Three spinless fermions on a ring with a barrier

Three spinless fermions (ħ = m = 1) move in the continuum on a ring of circumference 8, with −4 ≤ x ≤ 4, in the potential v(x) = 0.5χ[−0.25, 0.25], where χ is 1 on its interval and 0 elsewhere. They have the softened dipolar repulsion w(r) = 1/(r² + 1)^(3/2) along the chord r = (8/π)|sin(πΔx/8)|. E is the lowest level without flux. What does a flux Φ of half a quantum do?

Bounds, including those on w and one-particle levels, are rounded outwards (lower ones down, upper ones up). Gaps come from the printed numbers.

The lowest one-particle levels are:
Φ | orbital | free wavenumber | energy to first order in v | certified at least
0 | 1 | 0 | 0 + 0.031 | 0.023
0 | 2, 3 | ±(1/4)π | 0.308 + 0.031 ± 0.030 | 0.309, 0.368
0 | 4, 5 | ±(1/2)π | 1.234 + 0.031 ± 0.028 | 1.236, 1.294
½ | 1, 2 | ±(1/8)π | 0.077 + 0.031 ± 0.031 | 0.077, 0.130
½ | 3, 4 | ±(3/8)π | 0.694 + 0.031 ± 0.029 | 0.695, 0.754
Dropping w gives E ≥ 0.023 + 0.309 + 0.368 = 0.700, and w ≥ w(8/π) ≥ 0.048 for each of three pairs raises that to 0.844.

A preliminary trial state gives E ≤ 1.05. Bazley's inequality w ≥ P[P(w + c)⁻¹P]⁻¹P − c holds for any projection P and shift c > 0. If P keeps the orbital products with energy under the cutoff 1.05 + 3c, all others stay at or above 1.05, and a finite matrix gives the bound. Projected singly, the pairs in the orbitals (1,2,3), even or odd under exchange, would trade means for harmonic means:
pair | number | ⟨w⟩ | 1/⟨1/(w + 0.15)⟩ − 0.15
(1,2) odd | 1 | 0.266 − 0.174 ≈ 0.092 | 0.077
(1,3) odd | 1 | 0.256 − 0.158 ≈ 0.098 | 0.081
(2,3) odd | 1 | 0.219 − 0.053 ≈ 0.166 | 0.129
First order is about 0.700 + 0.092 + 0.098 + 0.166 ≈ 1.056. The cutoff 1.5 keeps one state and gives 0.988. The best trial state's main configurations in the first eight orbitals have these uncertified weights.
orbitals | energy | in that matrix's lowest state | in the best trial state
(1,2,3) | 0.023 + 0.309 + 0.368 = 0.700 | 1.0000 | 0.9961
(1,4,5) | 0.023 + 1.236 + 1.294 = 2.553 | left out | 0.0032
all others | – | under 0.0005 | 0.0007

Rayleigh–Ritz gives upper bounds, and gaps are relative to w's effect, 0.348.
c | cutoff | states | lower | upper | gap | time
0.15 | 1.5 | 1 | 0.988 | 1.058 | 20% | 40 ms
0.2 | 1.65 | 4 | 0.995 | 1.058 | 18% | 40 ms
0.7 | 3.15 | 11 | 1.0413 | 1.0508 | 2.7% | 50 ms
1.5 | 5.55 | 34 | 1.0461 | 1.0494 | 0.95% | 80 ms
3 | 10.05 | 94 | 1.04822 | 1.04843 | 0.060% | 80 ms
7 | 22.05 | 345 | 1.048361 | 1.048380 | 0.0055% | 0.15 s
So 1.048361 ≤ E ≤ 1.048380. The trial state has ⟨Σw⟩ ≈ 0.339 and largest natural occupations 1.000, 0.996, 0.996, 0.003.

The same method encloses the other state.
state | bound without w | main orbitals and weight | lower | upper | minus E
lowest level at Φ = ½ | 0.902 | (1,2,3), over 99% | 1.247429 | 1.247446 | [0.199049, 0.199085]
The flux raises the ground state by between 0.199049 and 0.199085.

Other repulsions give:
w | ground state at Φ = 0 | at Φ = ½ | shift
0.1/(r² + 1)^(3/2) | [0.73673, 0.73674] | [0.93840, 0.93842] | [0.20166, 0.20169]
0.25/(r² + 1)^(3/2) | [0.78966, 0.78968] | [0.99088, 0.99089] | [0.20120, 0.20123]
0.5/(r² + 1)^(3/2) | [0.87696, 0.87698] | [1.07743, 1.07745] | [0.20045, 0.20049]
1.5/(r² + 1)^(3/2) | [1.21595, 1.21596] | [1.41372, 1.41373] | [0.19776, 0.19778]